Is there a gap in a qubit chain with the move 001 ↔ 110?

Each site of an infinite chain has the states |0⟩, |1⟩, and H = Σhᵢ, where hᵢ acts on 3 consecutive sites as P₁ + P₂, with orthogonal projectors on
P₁: |001⟩ − |110⟩
P₂: |010⟩
Bound Δ, the infimum of the positive spectrum over all finite defects and domain walls between zero-energy states.

All bounds are rounded outwards (lower ones down, upper ones up). The percentage width comes from the printed bounds, as does the percentage after “at least”, which is rounded down.

Up to period 3, the repeating patterns on which no term acts are 0 and 1.

Upper bounds. H maps a finite defect in such patterns only to other shapes and positions of it, and any positive level among these is at least Δ. A search of hundreds of defects for low levels gave this example:
- …000 111… reaches more than 1000 shapes. Keeping 3, 10, 40, 200, 1000 of them, always adding the narrowest neighbour (widths up to 5, 19, 79, 399, 1999), and minimizing ⟨H²⟩/⟨H⟩, which ignores zero modes, gives Δ ≤ 0.187, 0.147972, 0.147972, 0.147972, 0.147972.

On 4 sites, h₁+h₂ splits the strings on which it acts into connected classes:
0001 0110 (and 2 more with this spectrum): [[1,−1], [−1,1]]/2, eigenvalues 0, 1
0010 1100: [[3,−1], [−1,1]]/2, characteristic polynomial 2x² − 4x + 1, eigenvalues (2 − √2)/2, (2 + √2)/2
0100 (and 2 more with this spectrum): 1

On 5 sites, h₁+h₂+h₃ has these classes:
00001 00110 11010 (and 1 more with this spectrum): [[1,−1,0], [−1,2,−1], [0,−1,3]]/2, characteristic polynomial (x − 1)(4x² − 8x + 1), eigenvalues (2 − √3)/2, 1, (2 + √3)/2
00010 01100 (and 3 more with this spectrum): [[3,−1], [−1,1]]/2, characteristic polynomial 2x² − 4x + 1, eigenvalues (2 − √2)/2, (2 + √2)/2
00011 01101 (and 3 more with this spectrum): [[1,−1], [−1,1]]/2, eigenvalues 0, 1
01000 (and 3 more with this spectrum): 1
01010: 2

Lower bounds. Let εₘ be the least nonzero level of m consecutive terms with open ends. Terms more than 2 apart commute, so their products are ≥ 0, and ‖h‖ ≤ 1. Squaring the block and adding its translates, as Knabe did, then gives Δ ≥ (mεₘ − 2²)/(m − 2), which no length below makes positive. More flexibly, a semidefinite program makes Σᵢⱼhᵢhⱼ/(m − |i − j|) − γΣhᵢ/m + Y⊗1 − 1⊗Y ≥ 0 on the block, where Y acts on the excited states of m − 1 terms, within each class of strings that they connect. Over all translates Y cancels and only distant products are missing, so H² ≥ γH and Δ ≥ γ.
m | largest matrix | εₘ ≥ | in the class of | unknowns in Y | γ | seconds
3 | 3 | 0.1339 | 00001 | 9 | fails (≈ −0.61) | 0.03
4 | 4 | 0.1339 | 000001 | 33 | fails (≈ −0.37) | 0.05
5 | 5 | 0.1339 | 0000011 | 93 | 0.128 | 0.3
6 | 6 | 0.1339 | 00000111 | 235 | 0.1423 | 0.6
7 | 8 | 0.1339 | 000001111 | 571 | 0.14786 | 1
8 | 10 | 0.1339 | 0000011111 | 1375 | 0.147877 | 3
9 | 13 | 0.1339 | 00000111111 | 3307 | 0.147970 | 12

What mattered at m = 8. Each version of that inequality is limited by a worst block state (uncertified), whose products at distance 0, 1, … add up to about the best γ, in units of its energy. With Y = 0 it has 12.5, 25.0, 25.0, 25.0, 12.5, ≈0, ≈0, ≈0% of its energy on successive terms (averaged over degenerate states), whereas Y forces equal shares.
version | % of its energy in the leading parts of h | products by distance | γ
Y = 0 | P₁: 67, P₂: 33 | 1.000, ≈0, −1.155, ≈0, ≈0, ≈0, ≈0, ≈0 | none
no products beyond distance 2 | P₂: 53, P₁: 47 | 1.000, −0.552, −0.552 | none
full | P₁: 81, P₂: 19 | 1.000, ≈0, −0.979, ≈0, 0.123, ≈0, 0.004, ≈0 | 0.147877

So 0.147970 ≤ Δ ≤ 0.147972, a width of 0.0014% of the upper bound. The level ε₉ ≤ 0.1340, with 13, 29, 29, 21, 8, ≈0, ≈0, ≈0, ≈0% of its energy on successive terms (averaged over its degenerate states), lies at least 9.4% below Δ: the ends put it inside the bulk gap.